Weighted cluster bounds for the t–J model on a chain with triangles and three sites per cell at n = 2/3

Spin-½ electrons move on an infinite one-dimensional lattice with sites A, B and C in each cell, and the operators c are projected so that no site is doubly occupied. Each cell's bonds, with the far end's cell offset in brackets, are of four types:
  α: A–C, A–C(1)
  β: B–C
  γ: A–A(1)
  δ: C–C(1)
Coordination numbers are 4 for A, 1 for B, and 5 for C.

  H = Σ_bonds [−t T_ij + J(S_i·S_j − (1/4) n_i n_j)],

with T_ij = Σ_σ (c†_iσ c_jσ + h.c.), n_i = n_i↑ + n_i↓ and S_i the spin at i. Here t = 1 and J = 2. There are n = 2/3 electrons per site, or 2 per cell, and e is the ground-state energy per site. How well do clusters of 2 to 10 sites bound e from below?

Bounds are rounded outwards (lower ones down, upper ones up), and levels are rounded down unless marked “about”; a tiny safety margin can shift even round values. Unless stated otherwise, gaps and percentages come from the printed numbers.

Single bonds. Sharing each site's terms equally among its bonds writes H − μ Σ n_i, with μ = −2.2, as a sum of two-site operators h.
  α, 2 per cell (1 = A, 2 = C): h = −T_12 + 2 S_1·S_2 − 0.5 n_1 n_2 + 0.55 n_1 + 0.44 n_2. With N = 0 to 2 electrons the lowest levels are 0, −0.5066 and −1.01.
  β, 1 per cell (1 = B, 2 = C): h = −T_12 + 2 S_1·S_2 − 0.5 n_1 n_2 + 2.2 n_1 + 0.44 n_2. The levels are 0, 1.32 − 0.04√1109 ≥ −0.0121 and 0.64.
  γ, 1 per cell (1 = A, 2 = A): h = −T_12 + 2 S_1·S_2 − 0.5 n_1 n_2 + 0.55(n_1 + n_2). The levels are 0, −0.45 and −0.9.
  δ, 1 per cell (1 = C, 2 = C): h = −T_12 + 2 S_1·S_2 − 0.5 n_1 n_2 + 0.44(n_1 + n_2). The levels are 0, −0.56 and −1.12.
A cell has ⟨Σ n_i⟩ = 2, so e ≥ [2 × (−1.01) − 0.0121 − 0.9 − 1.12 − 2.2 × 2]/3 ≥ −2.8174.

Upper bounds come from trial states. Uncorrelated sites, filled at random, have energy −10/27. A Fermi sea with one fixed spin direction on each site (hardly any net spin) gives e ≤ −1.1151. Matrix-product states of bond dimension 16, 40 and 100 give e ≤ −1.4294, −1.4456 and −1.4530. A gap is the distance from a lower bound to −1.4530, relative to the energy −10/27 + 1.4530 ≈ 1.0826 gained over the uncorrelated sites.

Anderson's clusters. Averaging a ground state over the lattice's symmetries keeps its energy and gives equivalent terms equal means. So if a cluster operator h has the same total coefficient, for each type of term, as one cell of H − μ Σ n_i, then 3e − 2μ = ⟨h⟩, which is at least the lowest level λ of h over all sectors of particle number and Sᶻ. Each bound has its own best μ, and a cluster's means refer to a mixture of the lowest states of h with the right density. Several clusters (I, II, …) may share h, and then their λ add. In equal sharing, each of them counts once for every symmetric copy that it has per cell. The table gives the lower bound on e when each total is shared equally, and when the shares are optimized. Sites are named by position, so B1 is site B of cell 1.
row | sites | shape | bonds | largest sector | equal weights | optimized | gap | seconds
(a) | A0 C0 C1; A0 A1 C1; A0 B0 C0 | triangle; triangle; path | 2α 1δ; 2α 1γ; 1α 1β | 6 | −2.3231 | −2.2223 | 71% | 0.1
(b) | A0 B0 C0; B0 C0 C1; A0 A1 C1 | path; path; triangle | 1α 1β; 1β 1δ; 2α 1γ | 6 | −2.3775 | −2.2340 | 72% | 0.1
(c) | A0 C0 A1 C1; A0 A1 B1 C1 | two triangles; triangle, one dangling site | 3α 1γ 1δ; 2α 1β 1γ | 12 | −1.9643 | −1.8993 | 41% | 0.2
(d) | A0 A1 B1 C1; B0 C0 B1 C1 | triangle, one dangling site; path | 2α 1β 1γ; 2β 1δ | 12 | −2.1506 | −2.0395 | 54% | 0.1
(e) | A0 C0 A1 B1 C1 | two triangles, one dangling site | 3α 1β 1γ 1δ | 30 | −1.8438 | −1.7996 | 32% | 0.1
(f) | A0 C0 A1 B1 C1 C2 | three triangles, one dangling site | 4α 1β 1γ 2δ | 90 | −1.6950 | −1.6521 | 18% | 0.2
(g) | A0 C0 A1 B1 C1 A2 C2 | four triangles, one dangling site | 5α 1β 2γ 2δ | 210 | −1.6787 | −1.5654 | 10% | 0.7
(h) | A0 A1 C1 A2 B2 C2 A3 C3 | five triangles, one dangling site | 6α 1β 3γ 2δ | 560 | −1.6844 | −1.5607 | 9.9% | 1
(i) | A0 C0 A1 C1 A2 B2 C2 A3 C3 | six triangles, one dangling site | 7α 1β 3γ 3δ | 1680 | −1.6862 | −1.5473 | 8.7% | 5
(j) | A0 C0 A1 B1 C1 A2 B2 C2 C3 | five triangles, two dangling sites | 6α 2β 2γ 3δ | 1680 | −1.6268 | −1.5424 | 8.3% | 1
(k) | A0 C0 A1 C1 A2 B2 C2 A3 C3 C4 | seven triangles, one dangling site | 8α 1β 3γ 4δ | 4200 | −1.6894 | −1.5405 | 8.1% | 7
(l) | A0 C0 A1 B1 C1 A2 B2 C2 A3 C3 | six triangles, two dangling sites | 7α 2β 3γ 3δ | 4200 | −1.6224 | −1.5157 | 5.8% | 19
With equal weights (h), (i) and (k) each lose to some smaller cluster. Optimized, (g) with 7 sites beats every equal-weight row. At equal size, optimized (j) beats (i) and (l) beats (k) despite having fewer bonds.

Number the sites as listed, from 1. Row (a) has bonds α 12 13, δ 23 in I, α 13 23, γ 12 in II and α 13, β 23 in III. Its optimized weights, at μ = −0.66, round to
  h on I = −0.5(T_12 + T_13)/2 − T_23 + 2.22(S_1·S_2 + S_1·S_3)/2 + 2 S_2·S_3 − 0.46(n_1 n_2 + n_1 n_3)/2 − 0.5 n_2 n_3 − 0.04 n_1 + 0.3(n_2 + n_3)/2.
  h on II = −0.71(T_13 + T_23)/2 − T_12 + 0.89(S_1·S_3 + S_2·S_3)/2 + 2 S_1·S_2 − 0.27(n_1 n_3 + n_2 n_3)/2 − 0.5 n_1 n_2 + 0.9(n_1 + n_2)/2 − 0.44 n_3.
  h on III = −0.79 T_13 − T_23 + 0.89 S_1·S_3 + 2 S_2·S_3 − 0.27 n_1 n_3 − 0.5 n_2 n_3 − 0.2 n_1 + 0.66 n_2 + 0.8 n_3.
With 0, 1, 2, … electrons the lowest levels are about 0.00, −0.98, −2.202, −2.200 on I; 0.00, −1.00, −1.813, −1.810 on II; 0.00, −0.84, −1.333, −1.10 on III. The proved minima give e ≥ [−2.2017 − 1.8126 − 1.3326 − 0.66 × 2]/3 = −2.2223.

Row (d) has bonds α 14 24, β 34, γ 12 in I and β 12 34, δ 24 in II. Its optimized weights, at μ = −0.53, round to
  h on I = −2(T_14 + T_24)/2 − 0.98 T_34 − T_12 + 4(S_1·S_4 + S_2·S_4)/2 + 1.4 S_3·S_4 + 2 S_1·S_2 − (n_1 n_4 + n_2 n_4)/2 − 0.44 n_3 n_4 − 0.5 n_1 n_2 + 0.53(n_1 + n_2)/2 + 0.44 n_3 − 1.28 n_4.
  h on II = −0.02(T_12 + T_34)/2 − T_24 + 0.6(S_1·S_2 + S_3·S_4)/2 + 2 S_2·S_4 − 0.06(n_1 n_2 + n_3 n_4)/2 − 0.5 n_2 n_4 + 0.09(n_1 + n_3)/2 + 1.81(n_2 + n_4)/2.
The levels are about 0.00, −2.64, −4.860, −4.861, −4.80 on I; 0.00, −0.10, −0.198, −0.198, −0.199 on II. The proved minima give e ≥ [−4.8607 − 0.1989 − 0.53 × 2]/3 ≥ −2.0399. A separate certificate, not shown, has less rounded coefficients, and its own minima over all particle numbers give −2.0395.

Row (e) has bonds α 12 15 35, β 45, γ 13, δ 25. Its optimized weights, at μ = −1.11, round to
  h = −0.81 T_12 − 0.72 T_15 − 0.47 T_35 − T_45 − T_13 − T_25 + 0.06 S_1·S_2 + 1.96 S_1·S_5 + 1.98 S_3·S_5 + 2 S_4·S_5 + 2 S_1·S_3 + 2 S_2·S_5 + 0.69 n_1 n_2 − 0.99 n_1 n_5 − 0.7 n_3 n_5 − 0.5 n_4 n_5 − 0.5 n_1 n_3 − 0.5 n_2 n_5 + 0.35 n_1 + 0.76 n_3 + 1.11 n_4 − 0.4 n_2 + 1.51 n_5.
The levels are about 0.00, −1.71, −3.185, −3.179, −3.178, −2.67. The proved minimum gives e ≥ [−3.1850 − 1.11 × 2]/3 ≥ −1.8017. A separate certificate with less rounded coefficients gives −1.7996.

Row (f) has bonds α 12 15 35 36, β 45, γ 13, δ 25 56. In its certificate, at μ = −1.03, h is the sum over rows of the coefficient times the average of the operators.
operators | equal share | mean at equal shares (uncertified) | optimized coefficient, rounded
T_ij on α bonds, total −2:
  T_12, T_36 | 1/2 | 0.14 | −0.95
  T_15, T_35 | 1/2 | 0.14 | −1.05
S_i·S_j on α bonds, total 4:
  S_1·S_2, S_3·S_6 | 1/2 | −0.26 | 0.72
  S_1·S_5, S_3·S_5 | 1/2 | −0.03 | 3.28
n_i n_j on α bonds, total −1:
  n_1 n_2, n_3 n_6 | 1/2 | 0.60 | 0.26
  n_1 n_5, n_3 n_5 | 1/2 | 0.74 | −1.26
n_i on C, total 1.03:
  n_2, n_6 | 2/3 | 0.63 | −0.02
  n_5 | 1/3 | 0.77 | 1.05
The terms that leave no choice add −T_45 − T_13 − (T_25 + T_56)/2 + 2 S_4·S_5 − 0.5 n_4 n_5 + 2 S_1·S_3 − 0.5 n_1 n_3 + 2(S_2·S_5 + S_5·S_6)/2 − 0.5(n_2 n_5 + n_5 n_6)/2 + 1.03(n_1 + n_3)/2 + 1.03 n_4.
The levels are about 0.00, −1.31, −2.79, −2.898, −2.895, −2.896, −2.71. The proved minimum gives e ≥ [−2.8983 − 1.03 × 2]/3 ≥ −1.6528. A separate certificate with less rounded coefficients gives −1.6521. Equal weights let ⟨S_1·S_5⟩ exceed ⟨S_1·S_2⟩ by 0.23, and the optimum brings both to about −0.05.

Reweighting (f) gains 0.0429, or 18% of its gap at equal weights. By the unrounded bounds of separate runs, reweighting only S_i·S_j gives 96% of that gain, only n_i n_j gives 9%, only n_i gives 9% and only T_ij gives under 1%. Reweighting all but S_i·S_j gives 10%, all but n_i n_j gives 97%, all but n_i gives 97% and all but T_ij gives over 99%.

The gap 0.1991 of (f) splits among the terms of H by the difference of their uncertified means:
term | coefficient per site | mean in the bound | in the best trial state | part of the gap
T_ij on α bonds | −2/3 | 0.14542 | 0.24600 | −0.067
T_ij on β bonds | −1/3 | 0.57045 | 0.47346 | 0.032
T_ij on γ bonds | −1/3 | 0.14477 | 0.27069 | −0.042
T_ij on δ bonds | −1/3 | 0.20950 | 0.13453 | 0.025
S_i·S_j on α bonds | 4/3 | −0.05125 | −0.14357 | −0.123
n_i n_j on α bonds | −1/3 | 0.74941 | 0.64502 | 0.035
S_i·S_j on β bonds | 2/3 | −0.10130 | −0.14674 | −0.030
n_i n_j on β bonds | −1/6 | 0.15172 | 0.26119 | −0.018
S_i·S_j on γ bonds | 2/3 | −0.58505 | −0.19884 | 0.257
n_i n_j on γ bonds | −1/6 | 0.81784 | 0.62080 | 0.033
S_i·S_j on δ bonds | 2/3 | −0.29307 | −0.15000 | 0.095
n_i n_j on δ bonds | −1/6 | 0.68518 | 0.67430 | 0.002

Result: −1.5157 ≤ e ≤ −1.4530, a gap of 5.8%. The lower bound comes from row (l), by a separate certificate that is not shown. The best mean-field energy found, −1.1151, is too high by 0.3379 to 0.4006.